Do 2pπ and 3dσ cross in FN¹⁵⁺?

An electron in ℝ³ has H = −½Δ − 9/r_A − 7/r_B in atomic units, with A and B fixed R apart. In ξ = (r_A+r_B)/R and η = (r_B−r_A)/R, the level 2pπ has axial angular momentum m = 1, no node in ξ and no node in η, and 3dσ has m = 0, no node in ξ and 2 nodes in η (the names are those of the united atom). Are their energies E(R) ever equal?

Bounds are rounded outwards (lower ones down, upper ones up). The column "apart by at least" and the percentage come from the printed bounds.

2pπ starts from charge 16's 2p as −32 + (672/5)R². At large R, 2pπ becomes A's n = 2 parabolic state with n₁ = 0, n₂ = 0, at −81/8. There it is about −81/8 − 7/R.
3dσ starts from charge 16's 3d as −128/9 − (512/45)R². 1sσ, 2pσ and 3dσ never cross, so at large R they end at −81/2 (n = 1 on A), −49/2 (n = 1 on B) and −81/8 (n = 2 on A), 3dσ with parabolic numbers n₁ = 0, n₂ = 1. There it is about −81/8 − 7/R − 7/(3R²).
These series put 2pπ lower at small R and 3dσ lower at large R.

With E = −2p²/R², 2r_Ar_B(H−E) is the sum of X = −∂(ξ²−1)∂ + m²/(ξ²−1) + p²(ξ²−1) − 16Rξ on ξ > 1 and Y = −∂(1−η²)∂ + m²/(1−η²) + p²(1−η²) − 2Rη on |η| < 1. 2pπ pairs X's lowest eigenvalue α with Y's lowest β, and 3dσ the lowest with the third. As α + β grows with p and vanishes at the level, a level is above a trial energy exactly when its α + β > 0 there. On Laguerre and Legendre series, X and Y are diagonal plus a sum of squares. Dropping the squares beyond a cut gives exact floors under α and β, and zeroing the coefficients beyond it gives ceilings.
At R = 0.5 and p = 1.6, 2pπ has α ≤ −4.7 and β ≤ 4.0, so α + β ≤ −0.7; 3dσ has α ≥ −6.7 and β ≥ 7.3, so α + β ≥ 0.6. So 2pπ < −2(1.6/0.5)² < 3dσ.
At R = 0.9 and p = 2.8, 2pπ has α ≥ −6.5 and β ≥ 7.5, so α + β ≥ 1; 3dσ has α ≤ −10.61 and β ≤ 10.41, so α + β ≤ −0.2. So 3dσ < −2(2.8/0.9)² < 2pπ.
Hence they cross between 0.5 and 0.9. At 0.9, cuts at N Laguerre and L Legendre terms give:
N | L | 3dσ | 2pπ | apart by at least | time
2 | 4 | [−23.8, −19.2] | [−18.3, −17.9] | 0.9 | 6 ms
2 | 6 | [−19.92, −19.77] | [−17.92, −17.91] | 1.85 | 6 ms

Bisecting [0.5, 0.9], with cuts that enclose each level to 1/30 of their difference before rounding:
R | 2pπ | 3dσ | lower | N, L (each the larger of the two levels')
0.7 | [−19.889, −19.886] | [−19.962, −19.961] | 3dσ | 3, 7
0.6 | [−21.2, −21.1] | [−19.4, −19.3] | 2pπ | 3, 6
0.65 | [−20.50, −20.49] | [−19.74, −19.73] | 2pπ | 3, 7
0.68 | [−20.13, −20.12] | [−19.89, −19.88] | 2pπ | 3, 7
0.69 | [−20.006, −20.003] | [−19.929, −19.927] | 2pπ | 3, 7
0.695 | [−19.94493, −19.94492] | [−19.94517, −19.94516] | 3dσ | 4, 9
0.692 | [−19.981, −19.980] | [−19.936, −19.934] | 2pπ | 3, 7
0.694 | [−19.957, −19.956] | [−19.943, −19.941] | 2pπ | 3, 7
A crossing lies in [0.694, 0.695], a range of 0.14%. The product RE falls as R grows, by the virial theorem, so the energy there is between 0.695×(−19.945)/0.694 ≥ −19.974 and 0.694×(−19.956)/0.695 ≤ −19.927, using long cuts for 2pπ's floor at 0.695 and its ceiling at 0.694.

There, uncertified, 2pπ has kinetic energy 11.8, ⟨ξ⟩ = 1.56 and ⟨η⟩ = 0.22 in its eigenfunctions of X and Y, and 3dσ has 22.3, 1.33 and 0.01, so the slopes differ by 10.5/0.694 ≈ 15.

Since RE falls, on a stretch [x, y] the difference 2pπ − 3dσ is at least (y × 2pπ's floor at y − x × 3dσ's ceiling at x)/y:
on [1.86, 2], (1.86×14.84 − 2×13.6)/2 ≥ 0.201;
on [1.69, 1.86], (1.69×15.48 − 1.86×13.86)/1.86 ≥ 0.205;
on [1.49, 1.69], (1.49×16.4 − 1.69×14.3)/1.69 ≥ 0.159;
on [1.27, 1.49], (1.27×17.6 − 1.49×14.8)/1.49 ≥ 0.201;
on [1.07, 1.27], (1.07×18.9 − 1.27×15.7)/1.27 ≥ 0.223;
on [0.92, 1.07], (0.92×19.6 − 1.07×16.7)/1.07 ≥ 0.152;
on [0.9, 0.92], (0.9×19.7 − 0.92×17.8)/0.92 ≥ 1.47.
That excludes a crossing from 0.9 to 2.